Particular solutions in a convex triangle

The vertices are A(0, 0), B(2, 1) and C(1, 2), anticlockwise. Enclose the lowest eigenvalues of the continuum −∇² with hard walls.

Bounds are rounded outwards (lower ones down, upper ones up), and the relative error ε is rounded up.

In polar coordinates about a corner, with θ = 0 on the next side and continuous across the polygon, write [ν] = J_ν(4.04r) sin νθ. If ν is a multiple of 180°/angle, this vanishes on both adjacent sides. The sum u of the terms below solves −∇²u = 4.04²u exactly, and is fitted to be small on the walls. Every fit starts from an accurate finite-element estimate of the level.

corner | angle | terms | r, θ at (1, 1) | value there
A | 36.87° | 0.85[4.882] | 1.414, 18.4° | 0.3010
B | 71.57° | 0.81[2.515] − 0.26[5.030] + 0.22[7.546] | 1.000, 45.0° | 0.3506
C | 71.57° | 0.81[2.515] + 0.26[5.030] + 0.22[7.546] | 1.000, 26.6° | 0.3506

side | u at its midpoint, corner by corner | proved bound on its size along the side
AB | −0.0017 | 0.020
BC | 0.0133 | 0.016
CA | −0.0017 | 0.020

On the disc of radius 0.4 about (1, 1), the angular mean of u is 1.0022 J₀(4.04r), whose square integrates to 1.0022²π×0.4²(J₀² + J₁²), with J₀ = 0.4463 and J₁ = 0.5714 at the rim. So ‖u‖ ≥ 0.515. Then ε = (wall maximum)√area/‖u‖ ≤ 0.020√1.5/0.515 ≤ 0.048, and Moler–Payne puts a level between 4.04²/(1 ± ε), in [15.5, 17.2]. It is λ₁, since finite elements prove λ₂ ≥ 32.3. Longer sums, with the wavenumber refitted, give:

terms | relative error ε | lower | upper | time
8 | 0.046 | 15.5 | 17.1 | 50 ms
16 | 0.0046 | 16.28 | 16.44 | 90 ms
24 | 0.0013 | 16.341 | 16.384 | 0.1 s
32 | 0.00055 | 16.353 | 16.372 | 0.1 s
40 | 0.00029 | 16.3576 | 16.3671 | 0.2 s
48 | 0.00016 | 16.3597 | 16.3650 | 0.2 s

With one corner left out and all 24 terms placed at the others, ε is 0.00072 without A (ν = 4.882), 0.00053 without B (ν = 2.515) and 0.00053 without C (ν = 2.515).

Higher levels are enclosed in the same way, and numbered by finite-element bounds on their neighbours.

level | the one before ≤ | the next ≥ | ε, 48 terms | enclosure
2 | 16.4 | 43.2 | 0.00029 | 32.601 to 32.621
3 | 32.7 | 52.2 | 0.00078 | 43.655 to 43.724
4 | 43.7 | 70.0 | 0.00050 | 52.975 to 53.029